Stability against breakup of charges (+2, +2, −3, −1) of masses (5, 1.5, 1.5, 1) in a plane

Four point charges move in a continuous plane, with H = Σ pᵢ²/2mᵢ + Σᵢ<ⱼ qᵢqⱼ/rᵢⱼ and ħ = 1. Particles 1 to 4 have charges +2, +2, −3, −1 and masses 5, 1.5, 1.5, 1. E is the bottom of the spectrum, at zero total momentum. Labels such as 13 name groups of particles. Is there a bound state, and by how much?

All bounds are rounded outwards (lower ones down, upper ones up). Percentages come from the printed numbers and, except the first trial function's, are rounded down.

By the HVZ theorem the continuum starts at the lowest breakup into two fragments. A trial energy proves binding only against lower bounds on those. A fragment with no attraction counts as 0, and a pair with attraction −g/r and ν = 1/mᵢ + 1/mⱼ has −2g²/ν. Triples are bounded below by a verified local energy (Barta) or by their pairs. Upper bounds come from Gaussians or from their own breakups. Rounded outwards:
13: g = 6, ν = 13/15, energy [−83.077, −83.076]
14: g = 2, ν = 1.2, energy [−6.667, −6.666]
23: g = 6, ν = 4/3, energy −54
24: g = 2, ν = 5/3, energy −4.8
123: [−98.048, −97.574], at least 17% below its pair 13
124: [−6.680, −6.666], not shown to be below its pair 14
134: [−83.206, −83.076], not shown to be below its pair 13
234: [−54.094, −54.000], not shown to be below its pair 23

The breakups are:
fragments | their charges | energy
123 + 4 | +1, −1 | [−98.048, −97.574]
13 + 24 | −1, +1 | [−87.877, −87.876]
134 + 2 | −2, +2 | [−83.206, −83.076]
14 + 23 | +1, −1 | [−60.667, −60.666]
234 + 1 | −2, +2 | [−54.094, −54.000]
124 + 3 | +3, −3 | [−6.680, −6.666]
12 + 34 | +4, −4 | 0
The lowest is 123 + 4. If the lowest breakup has oppositely charged fragments, their 1/r tail binds them. Here every breakup is of that type. So the system is bound whatever a trial function gives.

A first trial function is exp(−Σ aᵢⱼrᵢⱼ²), with a₁₃ = 74, a₁₄ = 0.61, a₂₃ = 4.6, a₂₄ = 0.81 and the rest zero. Its kinetic energy is Σaν ≈ (74 × 13/15 + 0.61 × 1.2 + 4.6 × 4/3 + 0.81 × 5/3) ≈ 72.3. Each ⟨1/r⟩ is √(2π/Ω), where Ω is the pair's resistance in a network of conductances aᵢⱼ: Ω₁₂ = 0.2137, Ω₁₃ = 0.01345, Ω₁₄ = 0.7738, Ω₂₃ = 0.2022, Ω₂₄ = 0.7437, Ω₃₄ = 0.7730. The potential energy is 4 × 5.422 − 6 × 21.61 − 2 × 2.850 − 6 × 5.574 − 2 × 2.907 + 3 × 2.851 ≈ −144.4. The total, about −72.1, is 26% short of −98.048.

Sums of such Gaussians, with every aᵢⱼ locally optimized as a random search adds terms, under a growing cap on their widths, give in ball arithmetic the upper bounds U. Margins are relative, and rounded down.
Gaussians | U | margin below −98.048 | below −97.574 (no proof) | seconds
1 | −73.4 | −25.2% | −24.8% | 0.02
3 | −91.4 | −6.79% | −6.33% | 0.08
8 | −97.6 | −0.457% | 0.0266% | 0.2
20 | −99.120 | 1.09% | 1.58% | 0.7
60 | −99.561 | 1.54% | 2.03% | 2.1
200 | −99.611 | 1.59% | 2.08% | 8.4

U first passes −98.048 with 20 Gaussians. The system is bound, by at least 1.56. A separate splitting of H into triples gives E ≥ −102.55, so the binding energy is at most 4.98.

In the last trial state (⟨1/r⟩ is rounded so as to raise the energy, and ⟨r⟩ is uncertified):
pairs | qᵢqⱼ | ⟨1/r⟩ | ⟨r⟩ | ⟨r⟩ of the pair alone
12 | +4 | 8.8109 | 0.184 | –
13 | −6 | 25.952 | 0.0793 | 0.0722
14 | −2 | 3.4937 | 0.538 | 0.300
23 | −6 | 12.358 | 0.171 | 0.111
24 | −2 | 3.7136 | 0.537 | 0.417
34 | +3 | 3.2717 | 0.542 | –